Two qubits with XY exchange, and one mode with transverse coupling

With Pauli matrices X, Y, Z and an untruncated oscillator a, in units of a's quantum,
H = 1.5(Z₁ + Z₂) − 0.5(X₁X₂ + Y₁Y₂) + a†a + 0.8(X₁ − X₂)(a + a†).
Bound the ground energy E from below, by sums of squares and by constraints on the ground state's moments.

Bounds are rounded outwards (lower ones down, upper ones up). Gaps and percentages come from the printed numbers, unless stated otherwise.

H is real and commutes with Z₁Z₂(−1)^(a†a) and the relabelling (2 → 1, 1 → 2, a → −a). A Ritz state with up to 16 quanta gives E ≤ −3.4302863, which is S ≈ 0.430 below the uncoupled level at −3.000. Dropping the square A†A with A = 0.8(X₁ − X₂) + a leaves −1.28 + 1.5(Z₁ + Z₂) + 0.78X₁X₂ − 0.5Y₁Y₂, so E ≥ −4.5417, a gap of 2.6 S.

Any other squares A†A may be dropped too, if what remains acts on the qubits alone. Letting A combine a, a† and qubit operators of the same symmetry gives −3.5136, closing 93% of that gap. Further terms in A, the best pair first, with the runners-up in brackets:
X₁X₂a and X₁X₂a†: −3.4343, 99.6% closed (in their place, the pair with Z₁Z₂a would reach about −3.4602 and that with Y₁Y₂a −3.4720).

Pruned and rounded, such a certificate is H = R + Σ Qᵢⱼvᵢ†vⱼ, with Q positive semidefinite and given by its lower triangle:
v = (X₁ − X₂, i(Y₁ − Y₂), X₁Z₂ − Z₁X₂, a, a†, X₁X₂a, X₁X₂a†),
Q = [0.68; −0.26, 0.22; 0.26, 0, 0.22; 0.36, −0.15, 0.11, 0.31; 0.04, −0.15, −0.11, 0, 0.19; −0.36, 0.11, −0.15, −0.16, 0, 0.31; −0.04, −0.11, −0.15, 0, 0.16, 0, 0.19].
Expanding reproduces H's terms with oscillators, here up to adjoints and relabelling:
X₁a: 0.36 + 0.04 + 0.36 + 0.04 = 0.8
a†a: 0.31 + 0.19 + 0.31 + 0.19 = 1
iY₁a: 0.15 − 0.15 + 0.15 − 0.15 = 0
X₁Z₂a: 0.11 − 0.11 + 0.11 − 0.11 = 0
X₁X₂a†a: −2·0.16 + 2·0.16 = 0
What remains is R = −2.62 + 0.46(Z₁ + Z₂) + 0.54X₁X₂ + 0.38Y₁Y₂, whose lowest eigenvalue gives E ≥ −3.554. This short version closes 89% of the first gap.

Allowing every A that is linear in the oscillator is the same as minimizing ⟨H⟩ over moments of degree 2 with all ⟨A†A⟩ ≥ 0, and gives −3.43097. An eigenstate also has ⟨[H, O]⟩ = 0, which that optimum violates. For example, with shares from unrounded bounds:
[H, X₁a] = −0.8 + 0.8X₁X₂ − X₁a + 3iY₁a + iZ₁Y₂a has the mean 0.0037. Imposed alone, it closes 1.9% of what is left.
[H, iY₁Z₂a] = −0.8(Y₁Y₂ + Z₁Z₂) + X₂a + 3X₁Z₂a − iY₁Z₂a − 1.6(Y₁Y₂a² + Y₁Y₂a†a + Z₁Z₂a² + Z₁Z₂a†a) has the mean 0.0037. Imposed alone, it closes under 1% of what is left.
[H, X₁X₂a²] = 1.6(X₁a − X₂a) − 2X₁X₂a² + 3i(X₁Y₂a² + Y₁X₂a²) has the mean −0.0027. Imposed alone, it closes under 1% of what is left.
A ground state has ⟨O†[H, O]⟩ ≥ 0 as well, since O cannot lower its energy. One case limits the fourth moment:
O = a²: ⟨1.6(X₁a†²a − X₂a†²a) + 2a†²a²⟩ ≤ 0.

In the table O runs over the products whose commutator fits the degree, and ⟨Oᵢ†[H, Oⱼ]⟩ is a positive matrix. A row keeps the bound from a subset of its constraints if that came out higher.
constraints | moments | lower bound | gap/S | time
degree 2: squares | 19 | −3.43097 | 0.0016 | 10 ms
and [H, O] | 19 | −3.430358 | 1.7e-4 | 20 ms
and O†[H, O] | 19 | −3.430358 | 1.7e-4 | 40 ms
degree 4: squares alone | 44 | −3.43097 | 0.0016 | 40 ms
and O†[H, O] for O = a² | 44 | −3.43043 | 3.3e-4 | 30 ms
and [H, O] | 44 | −3.4302963 | 2.3e-5 | 40 ms
and O†[H, O] | 44 | −3.4302963* | 2.3e-5 | 0.1 s
*Proved, but the solver was too inaccurate to tell whether these constraints give more.
Squares of degree 4 alone gain nothing, as their quartic terms cannot cancel. The solver's residuals are bounded with the ground state's ‖aᵏψ‖ ≤ 1.6ᵏ, which follows from taking those powers for O. Maximizing ⟨H⟩ under the last row's constraints gives E ≤ −3.430268 with no trial state.

With ⟨H⟩ held below the Ritz bound, the sixth row encloses these moments of the equal mixture of ground states:
moment | first row's optimum (uncertified) | proved
⟨Z₁⟩ | −0.830 | [−0.8309, −0.8301]
⟨X₁X₂⟩ | −0.314 | [−0.317, −0.315]
⟨Y₁Y₂⟩ | 0.042 | [0.0431, 0.0434]
⟨X₁a⟩ | −0.512 | [−0.513, −0.511]
⟨a²⟩ | 0.820 | [0.817, 0.821]
⟨a†a⟩ | 0.563 | [0.561, 0.566]